Critical couplings of the tail 1/r⁴ + 1/r⁶ outside a hard core, from Birman–Schwinger traces

In the continuum in three dimensions, H = −∇² − g v(r) (ħ = 1, mass ½), with v(r) = 1/r⁴ + 1/r⁶ outside a hard core at r = 1, where the wavefunction vanishes. Bound states with ℓ = 0 appear at couplings g₁ < g₂ < …. Bound the first two from the sums Tₙ = Σⱼ gⱼ⁻ⁿ, then repeat for ℓ = 1 and for ℓ = 2.

Bounds are rounded outwards (lower ones down, upper ones up). Percentages come from the printed numbers.

At zero energy the decaying radial function is f/r, with f″ = −g v f and f(∞) = 1. It fits the core when the Jost function D(g) = f(1) vanishes. In f = Σ(−g)ⁿfₙ, with f₀ = 1, the step from v fₙ to fₙ₊₁ turns r^(−p) into r^(2−p)/((p − 2)(p − 1)). With D = Σ(−g)ⁿdₙ:

v f₀ = 1/r⁴ + 1/r⁶
f₁ = 1/(6r²) + 1/(20r⁴)
d₁ = 1/6 + 1/20 = 13/60 ≈ 0.2166667
v f₁ = 1/(6r⁶) + 13/(60r⁸) + 1/(20r¹⁰)
f₂ = 1/(120r⁴) + 13/(2520r⁶) + 1/(1440r⁸)
d₂ = 1/120 + 13/2520 + 1/1440 = 143/10080 ≈ 0.01418651
v f₂ = 1/(120r⁸) + 17/(1260r¹⁰) + 59/(10080r¹²) + 1/(1440r¹⁴)
f₃ = 1/(5040r⁶) + 17/(90720r⁸) + 59/(1108800r¹⁰) + 1/(224640r¹²)
d₃ = 1/5040 + 17/90720 + 59/1108800 + 1/224640 = 115061/259459200 ≈ 0.0004434647
d₄ ≈ 8.096286×10⁻⁶, d₅ ≈ 9.681490×10⁻⁸, d₆ ≈ 8.166638×10⁻¹⁰

Decimals are shown rounded, and later steps use unrounded values. D is the determinant Π(1 − g/gⱼ) of a positive kernel, so T₁ = d₁, T₂ = d₁T₁ − 2d₂, and so on by Newton's identities:

T₂ = 169/3600 − 143/5040 = 13/700 ≈ 0.01857143
T₃ = 169/42000 − 1859/604800 + 115061/86486400 = 30817/13513500 ≈ 0.002280460
T₄ ≈ 0.0004940997 − 0.0002634637 + 0.00009608402 − 0.00003238514 ≈ 0.0002943349
T₅ ≈ 0.00003838644, T₆ ≈ 5.018499×10⁻⁶

Positivity means Tₙ^(−1/n) < g₁ < Tₙ₋₁/Tₙ. By Bonferroni's inequalities, the first zero of D cut off at order n is a lower bound for odd n and an upper one for even n. A validated node count gives 7.642880 < g₁ < 7.642881, and brackets give each printed bound's relative error, from the middle of that interval.

n | Tₙ^(−1/n) | Tₙ₋₁/Tₙ | zero at order n
1 | 4.61 (40%) | none | 4.61 (40%)
2 | 7.33 (4.1%) | 11.67 (53%) | none
3 | 7.597 (0.60%) | 8.15 (6.6%) | 7.32 (4.2%)
4 | 7.6346 (0.11%) | 7.75 (1.4%) | 7.681 (0.50%)
5 | 7.6412 (0.022%) | 7.668 (0.33%) | 7.6404 (0.032%)
6 | 7.64253 (0.0046%) | 7.6490 (0.080%) | 7.64300 (0.0016%)

Four traces also define a 2×2 Ritz problem, (T₁ − gT₂)(T₃ − gT₄) = (T₂ − gT₃)², or g² − 80.61544g + 561.4995 = 0. Its roots G₁ ≈ 7.7008 and G₂ ≈ 72.915 give g₁ ≤ 7.701, 1.8 times closer than T₃/T₄, and g₂ ≤ 73.0. Taking G₂⁻⁴ ≈ 3.54×10⁻⁸ out of T₄ raises that trace's bound from 7.63465 to g₁ ≥ 7.63488, which removes 2.8% of its error. Taking G₁⁻² ≈ 0.016863 out of T₂ gives g₂ ≥ 24.1, which is 20% below the node count's g₂ ≈ 30.146.

For ℓ = 1, the divisor is (p − 2)(p + 1):
v f₀ = 1/r⁴ + 1/r⁶
f₁ = 1/(10r²) + 1/(28r⁴)
d₁ = 1/10 + 1/28 = 19/140 ≈ 0.1357143
v f₁ = 1/(10r⁶) + 19/(140r⁸) + 1/(28r¹⁰)
f₂ = 1/(280r⁴) + 19/(7560r⁶) + 1/(2464r⁸)
d₂ = 1/280 + 19/7560 + 1/2464 = 2159/332640 ≈ 0.006490500
v f₂ = 1/(280r⁸) + 23/(3780r¹⁰) + 971/(332640r¹²) + 1/(2464r¹⁴)
f₃ = 1/(15120r⁶) + 23/(332640r⁸) + 971/(43243200r¹⁰) + 1/(443520r¹²)
d₃ = 1/15120 + 23/332640 + 971/43243200 + 1/443520 = 13837/86486400 ≈ 0.0001599905
d₄ ≈ 2.412305×10⁻⁶
T₂ = 361/19600 − 2159/166320 = 7913/1455300 ≈ 0.005437367
T₃ = 150347/203742000 − 41021/46569600 + 13837/28828800 = 6763/20065500 ≈ 0.0003370462
T₄ ≈ 0.00004574198 − 0.00003529123 + 0.00002171299 − 9.649219×10⁻⁶ ≈ 0.00002251452
Then g² − 138.6569g + 1834.212 = 0, so 14.517 ≤ g₁ ≤ 14.82 and, from T₂, 33.7 ≤ g₂ ≤ 123.9.

For ℓ = 2, the divisor is (p − 2)(p + 3):
v f₀ = 1/r⁴ + 1/r⁶
f₁ = 1/(14r²) + 1/(36r⁴)
d₁ = 1/14 + 1/36 = 25/252 ≈ 0.09920635
v f₁ = 1/(14r⁶) + 25/(252r⁸) + 1/(36r¹⁰)
f₂ = 1/(504r⁴) + 25/(16632r⁶) + 1/(3744r⁸)
d₂ = 1/504 + 25/16632 + 1/3744 = 3247/864864 ≈ 0.003754348
d₃ = 338329/4410806400, d₄ ≈ 9.884262×10⁻⁷
T₂ = 625/63504 − 3247/432432 = 5297/2270268 ≈ 0.002333205
T₃ = 132425/572107536 − 81175/217945728 + 338329/1470268800 = 492521/5526038700 ≈ 0.00008912732
T₄ ≈ 8.841996×10⁻⁶ − 8.759661×10⁻⁶ + 7.609580×10⁻⁶ − 3.953705×10⁻⁶ ≈ 3.738210×10⁻⁶
Then g² − 209.2965g + 4365.949 = 0, so 22.74 ≤ g₁ ≤ 23.50 and, from T₂, 43.7 ≤ g₂ ≤ 186.

In these two cases node counts give g₁ ≈ 14.562 and 22.871, and g₂ ≈ 44.532 and 60.264, so g₂/g₁ goes from 3.94 to 3.06 and 2.63. Bargmann's 1/T₁ now falls short of g₁ by 49% and 56%, and T₂^(−1/2) by 6.9% and 9.5%. Since 23.50 < 24.1, the first ℓ = 2 level binds before the second ℓ = 0 level.